Exactly solvable pieces for the SU(5) Heisenberg model on the trellis lattice with centred squares, J = (1, 1, 1/3, 1/2)

SU(5) spins, each with five colours, sit on the infinite trellis lattice with centred squares. Its 2D cell has three sites (A1, A2, B), and A1(1,0) is A1 shifted by (1,0) cells. Each cell's nine bonds form four symmetry classes:
class 1, J₁ = 1: A1–A1(1,0), A2–A2(1,0) (making chains)
class 2, J₂ = 1: A1–A2(0,−1), A1–A2(1,−1) (making chains)
class 3, J₃ = 1/3: A1–A2 (making dimers)
class 4, J₄ = 1/2: A1–B, A1–B(1,0), A2–B, A2–B(1,0) (spokes, making one-dimensional strands)
H = Σ J Pᵢⱼ counts each bond once, and Pᵢⱼ swaps two sites' colours. Bound the ground-state energy per site, e.

Decimal bounds are rounded outwards (lower ones down, upper ones up). Gaps and percentages come from the printed numbers.

Let pₖ be the mean of ⟨P⟩ over class k. The classes have 2/3, 2/3, 1/3 and 4/3 bonds per site, so e = (2/3)p₁ + (2/3)p₂ + (1/9)p₃ + (2/3)p₄. An operator inequality on a small piece, averaged over its symmetry copies, constrains p₁, p₂, p₃ and p₄ in any state. Minimizing e under such constraints gives a lower bound. A piece's sites are numbered as listed. The sum C of all swaps within a set equals Σ (column − row) over the boxes of its Young diagram, which has at most five rows, and subsets' diagrams combine by the Littlewood–Richardson rule. Diagrams are given by row lengths, in the order of the C terms.

Single bonds allow −1 ≤ p₁, p₂, p₃, p₄ ≤ 1, so e ≥ −19/9, with the optimum p = (−1, −1, −1, −1).

Stars.
(a) On the six-arm star {A1, B, A1(1,0), A1(−1,0), A2(0,−1), B(1,0), A2(1,−1)}, P₁₂+P₁₃+P₁₄+P₁₅+P₁₆+P₁₇ = C(1…7) − C(2…7) has minimum −4, at [2,2,1³] [2,2,1,1] (C = −9, −5) and [3,1⁴] [3,1³] (C = −7, −3), and next −3, for example at [2³,1] [2³] (C = −6, −3). Its bonds 1–3, 1–4 (class 1), 1–5, 1–7 (class 2) and 1–2, 1–6 (class 4) give 2p₁ + 2p₂ + 2p₄ ≥ −4, which the last optimum's −6 violates.
(b) On the seven-arm star {A1, A2, B, A1(1,0), A1(−1,0), A2(0,−1), B(1,0), A2(1,−1)}, P₁₂+P₁₃+P₁₄+P₁₅+P₁₆+P₁₇+P₁₈ = C(1…8) − C(2…8) has minimum −4, at [2³,1,1] [2³,1] (C = −10, −6), [3,2,1³] [3,2,1,1] (C = −7, −3) and [4,1⁴] [4,1³] (C = −4, 0), and next −3. Its bonds 1–4, 1–5 (class 1), 1–6, 1–8 (class 2), 1–2 (class 3) and 1–3, 1–7 (class 4) give 2p₁ + 2p₂ + p₃ + 2p₄ ≥ −4, which the last optimum's −7 violates.
By (a) and (b), e = (2/9)(2p₁ + 2p₂ + 2p₄) + (1/9)(2p₁ + 2p₂ + p₃ + 2p₄) ≥ −8/9 − 4/9 = −4/3, now at p = (−1, 0, 0, −1).

Simplices gain nothing, as p = (−1, 0, 0, −1) still satisfies all 3 inequalities kept for these pieces, which aren't listed here.

Complete multipartite pieces gain nothing, as p = (−1, 0, 0, −1) still satisfies all 6 inequalities kept for these pieces, which aren't listed here.

Pieces with weighted inner bonds gain nothing, as p = (−1, −1/4, 0, −3/4) has the same energy and satisfies the earlier ones and all 157 inequalities kept for these pieces, which aren't listed here.

Trial states give upper bounds.
A group of n sites, antisymmetrized in n colours, has P = −1 inside. Between groups of n and m sites with s colours in common, ⟨P⟩ = s/(nm).
Colour {A1, A1(−1,0), A2(0,−1), A2(−1,−1)} with 1,2,3,4, {B} with 5 and {B(0,1)} with 5, and repeat by (2,0) and (1,−1). Then p₁ = (2 × (−1) + 2 × 1/4)/4 = −3/8, p₂ = (3 × (−1) + 1/4)/4 = −11/16, p₃ = 1/4 and p₄ = 0, so e ≤ −49/72 < −0.6805.
Colour {A1, A1(−1,0), A2(0,−1), B(0,−1), A2(−1,−1)} with 1,2,3,4,5 and {B} with 1, and repeat by (2,0) and (1,−1). Then p₁ = (2 × (−1) + 2 × 1/5)/4 = −2/5, p₂ = (3 × (−1) + 1/5)/4 = −7/10, p₃ = 1/5 and p₄ = (2 × (−1) + 6 × 1/5)/8 = −1/10, so e ≤ −7/9 < −0.7777.
Random colours have e = 19/45, and the second state gains 6/5 on that.

Each row keeps the pieces above it, except in the last column. Gaps run from the exact fractions above to the −7/9 of the second state, relative to that gain.
pieces added | inequalities kept for these pieces (the strongest for each left side) | e ≥ | gap | e ≥ from these and single bonds
single bonds | 8 | −2.1112 | 111% | −2.1112
stars | 36 | −1.3334 | 46% | −1.3334
simplices | 3 | −1.3334 | 46% | −2.1112
complete multipartite pieces | 6 | −1.3334 | 46% | −2.1112
pieces with weighted inner bonds | 157 | −1.3334 | 46% | −2.1112
Of the inequalities kept in all rows together, 200 aren't printed above, as no bound in the table needs them.

So −1.3334 ≤ e ≤ −0.7777. The second state leaves slack 8/5 in (a) and 9/5 in (b). Multiplied by 2/9 and 1/9, that is 64% and 36% of the gap of 5/9.

Varying J₂ alone also uses:
  2p₁ + p₃ + 2p₄ ≥ −4, from equal weights on the five-arm star {A1, A2, B, A1(1,0), A1(−1,0), B(1,0)}
  −p₃ + 4p₄ ≥ −3, from weights 2 (1–2, 1–3) and −1 (2–3) on the triangle {B, A1, A2}
The bound is then a broken line:
J₂ | optimal p | e ≥
0 to 5/9 | (−1, 0, −1/3, −5/6) | −34/27
5/9 to 1 | (−1, −1/4, 0, −3/4) | −7/6 − (1/6)J₂
1 to 2 | (−1, −1, 0, 0) | −2/3 − (2/3)J₂